Three-photon Rabi model with a Kerr term: can a converged truncation be trusted?

A doublet (σz = ±1, σ₊ = σ₋† = |↑⟩⟨↓|) couples to an untruncated oscillator a. In units of a's quantum,
H = a†a + 2.5σz + 0.00135a†²a² + 0.03(a³ + a†³)(σ₊ + σ₋).
Among the states that H connects to |2,↓⟩ (two quanta), the lowest level seems to settle when a few are kept. Is that plateau the sector's ground energy?

Bounds are rounded outwards (lower ones down, upper ones up). Gaps and percentages come from the printed numbers, and the percentage for the plateau is rounded up.

a³σ₊ annihilates |2,↓⟩, and a†³σ₊ and a†³σ₋ alternately generate |2,↓⟩, |5,↑⟩, |8,↓⟩, |11,↑⟩, |14,↓⟩, …. In this chain d(n) = ⟨n|H|n⟩ and β(n) = ⟨n−1|H|n⟩², counting sites from 0.
|6j+2,↓⟩: d(2j) = (6j+2) − 2.5 + 0.00135(6j+2)(6j+1) = 0.0486j² + 6.0243j − 0.4973, β(2j) = 0.0009(6j+2)(6j+1)(6j).
|6j+5,↑⟩: d(2j+1) = (6j+5) + 2.5 + 0.00135(6j+5)(6j+4) = 0.0486j² + 6.0729j + 7.527, β(2j+1) = 0.0009(6j+5)(6j+4)(6j+3).
Thus d = −0.4973, 7.527, 5.5756, 13.6485, 11.7457, 19.8672, 18.013, 26.1831, … and β = 0, 0.054, 0.3024, 0.891, 1.9656, 3.672, 6.156, 9.5634, ….

Cut after sites 1, 2, 3, 4, 6 and 8, the chain gives the upper bounds −0.50402392, −0.50406579, −0.50406623, −0.50406623, −0.50406623 and −0.50406623.

Further along, a flat wave of alternating sign has about this energy:
n | (d(n) + d(n+1))/2 | β(n+1) | β(n+2) | mean d minus both √β
2 | 9.61205 | 0.891 | 1.9656 | 7.27
4 | 15.80645 | 3.672 | 6.156 | 11.4
10 | 34.97285 | 35.343 | 45.5544 | 22.3
20 | 68.86085 | 235.872 | 270.6264 | 37.1
40 | 143.92685 | 1715.85 | 1843.4304 | 59.6
100 | 427.44485 | 25284.744 | 26040.7224 | 107
200 | 1094.37485 | 198313.434 | 201283.1424 | 200
400 | 3157.23485 | 1570802.814 | 1582573.9824 | 646

For any weight q > 0, a link can lower the energy by at most qψ(n)² + (β/q)ψ(n−1)², by a completed square. So H ≥ diag R, with R(n) = d(n) − q(n) − β(n+1)/q(n+1) and q(0) = 0. The weights q(2j) = 0.00125(6j+2)(6j+1) and q(2j+1) = 0.00125(6j+5)(6j+4) give, for n ≥ 1,
R(2j) = 0.0486j² + 6.0243j − 0.4973 − 0.00125(6j+2)(6j+1) − 0.72(6j+3) = 0.0036j² + 1.6818j − 2.6598,
R(2j+1) = 0.0486j² + 6.0729j + 7.527 − 0.00125(6j+5)(6j+4) − 0.72(6j+6) = 0.0036j² + 1.6854j + 3.182.
So the lowest energy is E ≥ R(0) = −2.6573.

Now keep up to 5 sites exact. Beyond site 4, R(n) ≥ R(6) = 2.418 ≥ x = −0.50408, so there the pivots of H − x, eliminated inwards by p(n) = d(n) − x − β(n+1)/p(n+1), are at least q(n). From q(5) = 0.34, rounding down:
p(4): 12.24978 − 3.672/0.34 → 1.44978
p(3): 14.15258 − 1.9656/1.44978 → 12.79678
p(2): 6.07968 − 0.891/12.79678 → 6.01005
p(1): 8.03108 − 0.3024/6.01005 → 7.98076
p(0): 0.00678 − 0.054/7.98076 → 0.00001
All are positive, so E ≥ −0.50408. Each row below is a separate certificate, whose pivots keep more digits than the worked ones. With S = d(0) − E ≈ 0.00677:
last site kept | lower (pivots) | upper (chain cut there) | gap/S | time
1 | −0.98 (tail) | −0.50 | 71 | 6 ms
2 | −0.95 | −0.50 | 66 | 5 ms
3 | −0.50406695 | −0.50406623 | 1.1e-4 | 5 ms
4 | −0.504066281 | −0.504066238 | 6.4e-6 | 7 ms
(tail): set by the least R further out.

So the plateau is the lowest level, to within 0.0008% of S. The last trial state peaks on site 0, |2,↓⟩, with ⟨a†a⟩ ≈ 2.00 and ⟨σz⟩ ≈ −0.998 (uncertified). The first bound is short by 31806% of S.